Sums of squares for a spin-½ chain with YXY, XX and Z terms

Each site n ∈ ℤ has a spin ½, with Pauli matrices Xₙ, Yₙ, Zₙ, and

H = Σₙ [YₙXₙ₊₁Yₙ₊₂ − 2 XₙXₙ₊₁ + Zₙ].

Bound the ground-state energy per site, e, by writing H as a constant plus squares.

Bounds are rounded outwards (lower ones down, upper ones up), but values after ≈ are rounded to the nearest. Gaps come from the printed numbers.

Term by term, e ≥ −4. Anticommuting terms do better: (Y₁X₂Y₃ − 2X₁X₂ + Z₁)² = 6, so e ≥ −√6 ≥ −2.450.

A square A†A has a nonnegative mean, and a Pauli string's lies in [−1, 1]. Write ≃ for equality once summed over translates.
A = 8 + 3Z₂ − 4X₁X₂ − 4X₂X₃ + 3Y₂X₃Y₄ has A†A = 114 + 48Z₂ − 64X₁X₂ − 64X₂X₃ + 32X₁X₃ + 48Y₂X₃Y₄ ≃ 114 + 48Z₁ − 128X₁X₂ + 32X₁X₃ + 48Y₁X₂Y₃.
B = 8 + 3Z₃ − 4X₂X₃ − 4X₁X₃ + 3Y₃X₄Y₅ has B†B = 114 + 48Z₃ + 32X₁X₂ − 64X₂X₃ − 64X₁X₃ + 48Y₃X₄Y₅ ≃ 114 + 48Z₁ − 32X₁X₂ − 64X₁X₃ + 48Y₁X₂Y₃.
The summand of H is then ≃ (1/72) A†A + (1/144) B†B − 19/8, so e ≥ −19/8 ≈ −2.3750.

A better choice:
C = Y₃ − Y₁Z₃ + 4Z₁Y₃ − 3iY₁X₂Y₃ + iY₃X₄Y₅ has C†C = 28 + 8Z₁ − 24X₁X₂ + 6X₂X₃ − 8X₁X₃ − 6Y₁X₂X₄Y₅ − 2Y₁X₃X₄Y₅ ≃ 28 + 8Z₁ − 18X₁X₂ − 8X₁X₃ − 6Y₁X₂X₄Y₅ − 2Y₁X₃X₄Y₅.
D = 6 + 2Z₃ + iX₁Y₂ − 4X₂X₃ − 2X₁X₃ − iY₁Z₃ + 2Y₃X₄Y₅ has D†D = 66 + 24Z₃ + 16X₁X₂ − 48X₂X₃ − 24X₁X₃ + 8X₁Z₂X₃ + 8Y₁X₂Y₃ + 24Y₃X₄Y₅ + 4Y₁X₃X₄Y₅ ≃ 66 + 24Z₁ − 32X₁X₂ − 24X₁X₃ + 8X₁Z₂X₃ + 32Y₁X₂Y₃ + 4Y₁X₃X₄Y₅.
E = 10 − iY₁ + 5Z₃ + iX₁Y₂ − 4X₂X₃ − 2iX₂Y₃ − 4X₃X₄ + 2Y₁X₂Y₃ + 2Y₃X₄Y₅ has E†E = 171 + 84Z₃ − 100X₂X₃ − 80X₃X₄ + 32X₂X₄ + 8X₁Z₂X₃ + 44Y₁X₂Y₃ − 16X₂Z₃X₄ + 40Y₃X₄Y₅ + 8Y₁X₂X₄Y₅ ≃ 171 + 84Z₁ − 180X₁X₂ + 32X₁X₃ − 8X₁Z₂X₃ + 84Y₁X₂Y₃ + 8Y₁X₂X₄Y₅.
The summand of H is then ≃ (1/116) C†C + (1/116) D†D + (1/116) E†E − 265/116 − (1/58) X₁X₂ − (1/58) Y₁X₂X₄Y₅ − (1/58) Y₁X₃X₄Y₅, so e ≥ −265/116 − 1/58 − 1/58 − 1/58 = −271/116 ≈ −2.3362.

Matrix-product states of bond dimension χ give e ≤ −2.157 (χ = 2) and −2.189 (χ = 4 to 32). From its unrounded means, the best has ⟨C†C⟩ = 2.2, ⟨D†D⟩ = 3.07 and ⟨E†E⟩ = 7.59. With their weights these contribute 0.019 + 0.026 + 0.065 = 0.110 to its excess of about 0.147 over −271/116, and the leftover strings the rest. The best product state found has −2.1250, which puts the correlation energy at about 0.0640. Gaps to −2.189 below are fractions of that.

A semidefinite program finds the best squares built from all strings, of limited length, in a window of sites, with leftover terms of H bounded by their size:

most factors | most sites spanned | window | strings | e ≥ | gap | time
1 | 1 | 4 | 13 | −3.171 | 15× | 0.01 s
1 | 1 | 12 | 37 | −3.156 | 15× | 0.02 s
2 | 2 | 4 | 40 | −2.338 | 233% | 0.02 s
2 | 2 | 10 | 112 | −2.247 | 91% | 0.3 s
2 | 3 | 6 | 100 | −2.220 | 48% | 0.2 s
3 | 3 | 4 | 112 | −2.338 | 233% | 0.1 s
3 | 3 | 6 | 208 | −2.205 | 25% | 2 s
2 | 3 | 10 | 184 | −2.212 | 36% | 2 s

So −2.205 ≤ e ≤ −2.189. The lower bound comes from the row (3, 3, 6), by a separate certificate that is not printed. The row (2, 3, 6) falls from −2.220 to −2.234 when the squares may not use XₙXₙ₊₂ anywhere, −2.233 without XₙXₙ₊₁, −2.231 without Yₙ, −2.225 without Xₙ, −2.224 without XₙYₙ₊₁, −2.224 without YₙXₙ₊₁, −2.222 without ZₙXₙ₊₂ and −2.222 without XₙZₙ₊₂. Other strings, which it uses no more than these, were not tested.

uncertified mean | best row's optimum | trial state
YₙXₙ₊₁Yₙ₊₂ | −0.172 | −0.130
XₙXₙ₊₁ | 0.886 | 0.903
Zₙ | −0.261 | −0.255
XₙXₙ₊₂ | 0.899 | 0.920
XₙZₙ₊₁Xₙ₊₂ | −0.213 | −0.216
YₙXₙ₊₁Xₙ₊₃Yₙ₊₄ | 0.111 | 0.025
YₙXₙ₊₂Xₙ₊₃Yₙ₊₄ | 0.079 | 0.008